Covering a molecule with small reduced density matrices: 9 electrons in 9 orbitals of the radical [CH2]=[GeH] with its C–Ge bond stretched to 3.05 Å

The radical CH₃Ge (SMILES [CH2]=[GeH]), with its C–Ge bond stretched from 1.91 to 3.05 Å. Bond lengths in Å: C–H3 1.08; Ge–H5 1.62. We keep 9 electrons in 9 localized ROHF/def2-SVP orbitals of the doublet, and freeze the other 32. Filled in the mean field: 1 = σ(C–H3), 2 = σ(Ge–H5), 3 = s(Ge), 4 = σ(C–Ge). Half filled: 5 = p(C). Empty: 6 = p(Ge), 7 = σ*(C–Ge), 8 = σ*(Ge–H5), 9 = σ*(C–H3).

H = Σ h_pq E_pq + ½ Σ (pq|rs)(E_pq E_rs − δ_qr E_ps), where E_pq = a_p†a_q + b_p†b_q, and a and b annihilate up and down electrons. Our bounds are for this finite model, defined by these rounded integrals, with h_pq = h_qp, (pq|rs) = (qp|rs) = (rs|pq) and all others zero. Repulsion integrals under 15 were replaced by their mean field. All energies are in millihartree.
h11 = −2995, h22 = −2491, h33 = −2415, h44 = −2734, h55 = −2596, h66 = −2146, h77 = −2423, h88 = −1971, h99 = −2131, h12 = 4, h13 = 4, h14 = −189, h15 = −7, h17 = 2, h19 = −232, h23 = −155, h24 = −18, h25 = −1, h28 = −39, h34 = −72, h35 = 4, h37 = 148, h38 = −103, h45 = −55, h47 = −247, h48 = −31, h49 = −60, h56 = 53, h57 = −1, h58 = −4, h67 = −1, h68 = 1, h69 = −4, h78 = 59, h79 = −25, h89 = 13
(11|11) = 690, (11|22) = 134, (11|33) = 146, (11|44) = 341, (11|55) = 458, (11|66) = 149, (11|77) = 280, (11|88) = 141, (11|99) = 631, (22|22) = 546, (22|33) = 281, (22|44) = 213, (22|55) = 156, (22|66) = 297, (22|77) = 255, (22|88) = 460, (22|99) = 136, (33|33) = 437, (33|44) = 231, (33|55) = 160, (33|66) = 360, (33|77) = 300, (33|88) = 317, (33|99) = 144, (44|44) = 444, (44|55) = 397, (44|66) = 229, (44|77) = 355, (44|88) = 220, (44|99) = 353, (55|55) = 533, (55|66) = 167, (55|77) = 309, (55|88) = 160, (55|99) = 456, (66|66) = 361, (66|77) = 276, (66|88) = 306, (66|99) = 149, (77|77) = 346, (77|88) = 264, (77|99) = 286, (88|88) = 433, (88|99) = 142, (99|99) = 630
(14|14) = 16, (15|15) = 38, (17|17) = 16, (19|19) = 149, (26|26) = 15, (28|28) = 115, (34|34) = 16, (36|36) = 73, (37|37) = 47, (38|38) = 42, (45|45) = 44, (47|47) = 111, (49|49) = 20, (57|57) = 19, (59|59) = 26, (67|67) = 15, (68|68) = 19
(11|14) = 35, (11|17) = −37, (11|37) = −23, (11|47) = 118, (11|49) = 37, (11|56) = −26, (11|57) = −37, (22|17) = 16, (22|23) = 30, (22|28) = −92, (22|38) = 62, (22|47) = −52, (22|48) = 15, (22|57) = 16, (33|17) = 20, (33|28) = 55, (33|38) = −20, (33|47) = −70, (33|57) = 21, (44|14) = 20, (44|19) = 74, (44|28) = 21, (44|34) = 21, (44|37) = −38, (44|45) = 15, (44|47) = 103, (44|78) = −19, (55|14) = 28, (55|17) = −19, (55|19) = 97, (55|37) = −27, (55|45) = 41, (55|47) = 134, (55|56) = −31, (55|57) = −31, (55|78) = −17, (55|79) = −16, (66|17) = 17, (66|23) = 15, (66|28) = 41, (66|47) = −56, (66|57) = 17, (77|19) = 56, (77|28) = 32, (77|37) = −20, (77|47) = 32, (88|17) = 16, (88|23) = 16, (88|28) = −67, (88|38) = 36, (88|47) = −53, (88|57) = 16, (99|14) = 28, (99|17) = −34, (99|37) = −24, (99|45) = 17, (99|47) = 127, (99|49) = 29, (99|56) = −26, (99|57) = −34, (99|78) = −15
(14|19) = 15, (14|47) = 18, (15|45) = 21, (15|59) = 24, (19|47) = 41, (19|79) = −15, (23|38) = 21, (26|68) = 15, (34|37) = −27, (36|68) = 16, (45|57) = 16, (47|56) = −15, (47|57) = −21

We want to raise a lower bound on the energy E of the lowest doublet by treating small clusters of orbitals exactly. Which clusters should they be, and how much does it matter that they agree where they overlap? The variational 2-RDM (two-electron reduced density matrix) lower bound, or bootstrap, is a semidefinite program. Its unknowns are the one- and two-body moments (expectation values), and it minimizes ⟨H⟩ under conditions that the true state meets. The moments that it finds, the minimizer, need not be those of any state. They can be taken real, and averaged over spin rotations. For an open shell, averaging over rotations makes the program smaller but the bound weaker. We start with the sum rules ⟨N⟩ = 9, ⟨E_pq N⟩ = 9⟨E_pq⟩ and ⟨S²⟩ = ¾, and with ⟨O†O⟩ ≥ 0 for every O that removes two electrons (the P condition), adds two (Q) or moves one (G). At each step we try several further conditions, and keep the cheapest that gains at least half as much as the best.

For orbital 1, say, α1 = a1†a1, β1 = b1†b1, α1′ = 1 − α1, n1 = E11, m1 = 2 − n1, S1 is its spin, and z1 and s1 project on zero and single occupation. A configuration lists the number of electrons in each orbital. The upper bound comes from a trial state, here the lowest doublet eigenvector, at −14251.112. Its main configurations, with their weights rounded down, are 222210000 80.2%, 222010200 5.8%, 222110100 3.7%, 220212000 1.6%, 222120000 1.0%, 202210020 0.99%. Numbers are computed in floating point unless they are called proved. Proved bounds are rounded outwards. Unproved energies and gains can be off by 1 in their last digit, as we round them so that they add up. Working uses the printed numbers, an expectation value given without working uses the unrounded moments, and a 0 may be a small number rounded.

Step 1. P, Q and G give −14279.821, which leaves a gap of 28.709. We show a few of the moments, rounded, in units of 10⁻³. We mostly pick ones that differ a lot from the trial state's, or that a test below depends on.
moment | meaning | trial state | minimizer
n6 | electrons in p(Ge) | 69 | 414
z3 | s(Ge) empty | 23 | 55
m2n6 | holes in σ(Ge–H5) times electrons in p(Ge) | 9 | 79
m3n6 | holes in s(Ge) times electrons in p(Ge) | 89 | 219
S3·S6 | spin correlation of s(Ge) and p(Ge) | 0 | 18
S5·S6 | spin correlation of p(C) and p(Ge) | −8 | −189
E74 | an electron from σ(C–Ge) to σ*(C–Ge) | −69 | 129
Against the trial state, the minimizer changes the terms of H that move no electrons by +89.51. Among the others, it saves most on moving an electron from σ(C–Ge) to σ*(C–Ge) (−41.49).

Erdahl's T1 condition is ⟨O†O + OO†⟩ ≥ 0 for any sum O of products of three annihilators. The three-body terms cancel. T2 is like T1, but for products of a creator followed by two annihilators. The negative eigenvalues of the whole T1 matrix, over spin orbitals, add up to −1736 in those units, with most weight on products of the orbitals 367 (8%), 457 (7%), 356 (7%) and 456 (5%). Those of T2 add up to −5970, led by 7†56 (3%), 7†57 (3%), 7†47 (2%) and 6†47 (2%).

To find the numbered tests, we scan thousands of simple inequalities at the minimizer, and pick a few that it breaks, favouring short ones with a large estimated gain.

(1) X = α6 + β6 + α8 − α2′ − α3′ takes integer values, so X(X − 1) ≥ 0.
⟨½X(X − 1)⟩ = ⟨α2′ + α3′ + α2′α3′ − α2′α6 − α2′β6 − α2′α8 − α3′α6 − α3′β6 − α3′α8 + α6β6 + α6α8 + β6α8⟩ = 34 + 76 + 10 − 16 − 23 − 20 − 49 − 61 − 13 + 27 + 10 + 9 = −16, which is impossible. The trial state gives 6.

(2) The spin of p(Ge) can couple to s(Ge) only while that holds one electron, and S3·S6 is −¾ in a singlet and ¼ in a triplet. So S3·S6 ≤ ¼ s3.
⟨¼ s3 − S3·S6⟩ = ¼(42) − 18 = −7.5, which is impossible. The trial state gives 2.8.

We can ask that a few orbitals have a positive reduced density matrix, with only the electron numbers and spins that the other orbitals can complete. Its higher moments are new unknowns, shared with any other condition on those orbitals.
A condition's cost is its number of Lagrange multipliers: one for an equation or inequality, and r(r + 1)/2 for each spin block with r rows, which makes 10044 for P, Q and G. Its least eigenvalue is that of its matrix at the current minimizer, in the moments' units, with a row for each distinct product of operators. Its gain is the rise in the bound when we add it and solve again. A density matrix has a row for each allowed state. Higher moments are chosen to make the least eigenvalue as large as possible, even where kept conditions share them.
We rank the small sets of orbitals by an estimate of their gain, and try the leading ones and a few others. Once we have kept two sets of four orbitals, we rank only sets of three, and try a set of four only if a test points to it or it was a runner-up in the last step.
condition | cost | least eigenvalue | gain
density matrix of {3,6} | 15 | −3.6 | 0.358
density matrix of {2,3,8} | 105 | −0.50 | 1.937
density matrix of {2,7,8} | 105 | −0.45 | 0.341
density matrix of {3,4,7} | 105 | −1.7 | 2.079
density matrix of {5,6,7} | 105 | −4.8 | 1.544
density matrix of {2,3,6,8} | 945 | −0.55 | 4.369
density matrix of {3,4,5,7} | 945 | −0.87 | 7.063
density matrix of {4,5,6,7} | 945 | −1.5 | 9.355
We keep the density matrix of {4,5,6,7}, and the gap falls to 19.354.

T2′ extends T2 by letting each of its two squares add its own single annihilators, on any of the same orbitals, to O. Braces limit O to some orbitals. Doublet or quartet limits O to that spin. An independent density matrix keeps its higher moments to itself, which matters only if it has two or more orbitals in common with another. Occupation probabilities are only the diagonal of a density matrix: each pattern of up and down electrons on the orbitals gets a nonnegative probability. Three-positivity is ⟨O†O⟩ ≥ 0 for every O with terms of degree one and three, with the three-body moments as new unknowns.
How much of that density matrix was needed? Each of these follows from it, and is tried in its place.
condition | cost | least eigenvalue | gain | part of its gain
occupation probabilities of {4,5,6,7} | 136 | −0.04 | 0.003 | under 1%
T1 on {4,5,6,7} | 220 | −52 | 4.448 | 48%
quartet T2 on {4,5,6,7} | 300 | −29 | 0.779 | 8%
density matrices of {4,5,6}, {4,5,7}, {4,6,7} and {5,6,7} | 420 | −4.8 | 4.069 | 43%
independent density matrices of {4,5,6}, {4,5,7}, {4,6,7} and {5,6,7} | 420 | – | 3.808 | 41%
T2′ on {4,5,6,7} | 2928 | −66 | 5.438 | 58%
T1 on {4,5,6,7} plus T2′ on {4,5,6,7} | 3148 | – | 6.624 | 71%
three-positivity on {4,5,6,7} | 5732 | −38 | 8.030 | 86%

Step 2.
moment | meaning | trial state | minimizer
n6 | electrons in p(Ge) | 69 | 312
m1n9 | holes in σ(C–H3) times electrons in σ*(C–H3) | 32 | 54
m4n9 | holes in σ(C–Ge) times electrons in σ*(C–H3) | 6 | 41
S5·S6 | spin correlation of p(C) and p(Ge) | −8 | −98
E74 | an electron from σ(C–Ge) to σ*(C–Ge) | −69 | 77

(3) X = α1′ + α4′ − β9 takes integer values, so X(X − 1) ≥ 0.
⟨½X(X − 1)⟩ = ⟨β9 + α1′α4′ − α1′β9 − α4′β9⟩ = 14 + 4 − 13 − 11 = −6, which is impossible. The trial state gives 1.2.

condition | cost | least eigenvalue | gain if independent | gain
density matrix of {1,4,9} | 105 | −0.45 | – | 1.385
density matrix of {1,5,9} | 105 | −0.45 | – | 1.337
density matrix of {2,3,8} | 105 | −0.39 | – | 1.405
density matrix of {3,4,7} | 105 | −1.3 | 1.095 | 1.195
density matrix of {4,6,8} | 105 | −0.10 | 0.003 | 0.003
density matrix of {1,4,5,9} | 945 | −0.17 | 4.406 | 4.566
density matrix of {1,4,7,9} | 945 | −0.26 | 3.901 | 3.972
density matrix of {3,4,5,7} | 945 | −0.39 | 2.220 | 2.549
We keep the density matrix of {1,4,5,9}, and the gap falls to 14.788.

Step 3. The unit is now 10⁻⁴.
moment | meaning | trial state | minimizer
n6 | electrons in p(Ge) | 689 | 2725
m2n8 | holes in σ(Ge–H5) times electrons in σ*(Ge–H5) | 500 | 715
m3n8 | holes in s(Ge) times electrons in σ*(Ge–H5) | 68 | 408
S5·S6 | spin correlation of p(C) and p(Ge) | −77 | −932
E74 | an electron from σ(C–Ge) to σ*(C–Ge) | −687 | 284

The negative eigenvalues of T1 add up to −9769, led by 367 (6%), 248 (4%), 238 (4%) and 356 (4%). Those of T2 add up to −34126, led by 7†28 (2%), 7†47 (2%), 3†37 (1%) and 3†36 (1%).

(4) This tests the amplitude for moving an electron from σ(Ge–H5) to σ(C–Ge) with the T1 operators u = a2a3a8 and v = a3a4a8, writing (u,v) for ⟨u†v + vu†⟩.
(u,u) = ⟨α2α3α8 + α2′α3′α8′⟩ = ⟨α8 + α2′α3′ − α2′α8 − α3′α8⟩ = 198 + 75 − 180 − 104 = −11, which is already impossible
(v,v) = ⟨α3α4α8 + α3′α4′α8′⟩ = ⟨α8 + α3′α4′ − α3′α8 − α4′α8⟩ = 198 + 240 − 104 − 104 = 230
(u,v) = ⟨a4†a2α3′ − a4†a2α8⟩ = 75 − (−2) = 77
For O = 4u − v, (O,O) = 16(−11) + 230 − 8(77) = −562, which is impossible. The trial state gives 222.

condition | cost | least eigenvalue | gain if independent | gain
density matrix of {1,5,6} | 105 | 2.3 | 0.000 | 0.000
density matrix of {1,7,8} | 105 | −3.1 | – | 0.280
density matrix of {2,3,8} | 105 | −3.8 | – | 1.241
density matrix of {3,4,7} | 105 | −14 | 1.159 | 1.207
density matrix of {1,4,7,9} | 945 | −1.6 | 1.282 | 1.645
density matrix of {2,3,4,8} | 945 | −1.6 | – | 2.444
We keep the density matrix of {2,3,8}, and the gap falls to 13.547.

Step 4. The unit is now 10⁻³.
moment | meaning | trial state | minimizer
n6 | electrons in p(Ge) | 69 | 256
m2n8 | holes in σ(Ge–H5) times electrons in σ*(Ge–H5) | 50 | 64
n7n8 | electrons in σ*(C–Ge) times electrons in σ*(Ge–H5) | 6 | 38
S5·S6 | spin correlation of p(C) and p(Ge) | −8 | −86
E74 | an electron from σ(C–Ge) to σ*(C–Ge) | −69 | 23
Against the trial state, the minimizer changes the terms of H that move no electrons by +64.20. Among the others, it saves most on moving an electron from σ(C–Ge) to σ*(C–Ge) (−27.10), then an electron from σ(C–H3) to σ(C–Ge) (−9.18).

(5) X = α2′ + α7 − β8 takes integer values, so X(X − 1) ≥ 0.
⟨½X(X − 1)⟩ = ⟨β8 + α2′α7 − α2′β8 − α7β8⟩ = 19 + 5 − 16 − 11 = −3, which is impossible. The trial state gives 1.8.

condition | cost | least eigenvalue | gain if independent | gain
density matrix of {1,4,8} | 105 | 0.03 | 0.000 | 0.000
density matrix of {1,7,8} | 105 | −0.31 | – | 0.256
density matrix of {2,7,8} | 105 | −0.53 | 0.261 | 0.653
density matrix of {3,4,7} | 105 | −1.4 | 1.120 | 1.172
density matrix of {2,3,4,8} | 945 | −0.12 | 1.203 | 1.203
We keep the density matrix of {3,4,7}, and the gap falls to 12.375.

Step 5.
moment | meaning | trial state | minimizer
n6 | electrons in p(Ge) | 69 | 250
s5 | p(C) singly occupied | 974 | 892
S5·S6 | spin correlation of p(C) and p(Ge) | −8 | −92
E41 | an electron from σ(C–H3) to σ(C–Ge) | 46 | 82
E74 | an electron from σ(C–Ge) to σ*(C–Ge) | −69 | 21

The negative eigenvalues of T1 add up to −787, led by 367 (5%), 356 (4%), 248 (4%) and 238 (4%). Those of T2 add up to −2779, led by 7†28 (2%), 7†47 (2%), 3†36 (1%) and 7†57 (1%).

condition | cost | least eigenvalue | gain if independent | gain
density matrix of {1,4,6} | 105 | 0.11 | 0.000 | 0.000
density matrix of {1,7,8} | 105 | −0.31 | – | 0.249
density matrix of {2,6,8} | 105 | −0.49 | 0.164 | 0.256
density matrix of {2,7,8} | 105 | −0.42 | 0.167 | 0.526
density matrix of {4,7,8} | 105 | −0.56 | 0.249 | 0.287
density matrix of {2,3,4,8} | 945 | −0.12 | 1.094 | 1.121
We keep the density matrix of {2,3,4,8}, and the gap falls to 11.254.

These five additions cost 3045. Leaving out each addition in turn would lose 9.199, 4.497, 0.000, 1.090 and 1.121. So the density matrix of {2,3,8} could now be dropped. For comparison, P, Q and G would leave 8.589 with all of T1 at a cost of 32490, or 3.100 with all of T2′ at a cost of 332028.

For the member of the multiplet with Sz = S, which S₊ annihilates, instead of the average over rotations, P, Q and G alone would cost 29151 and leave an energy gap of 20.739.

For the conditions that we kept, the Lagrange multipliers write H as a constant plus terms with nonnegative expectation values (a sum-of-squares certificate, too long to print). Rounding them and the trial state, checking in exact arithmetic and rounding the result outwards proves −14262.367 ≤ E ≤ −14251.112.
Evaluating the certificate in the trial state shows where the remaining gap is, rounded so as to add up: 1.162 in P, 1.702 in Q, 5.630 in G, 1.483 in the density matrix of {4,5,6,7}, 0.469 in the density matrix of {1,4,5,9}, 0.007 in the density matrix of {2,3,8}, 0.511 in the density matrix of {3,4,7} and 0.290 in the density matrix of {2,3,4,8}.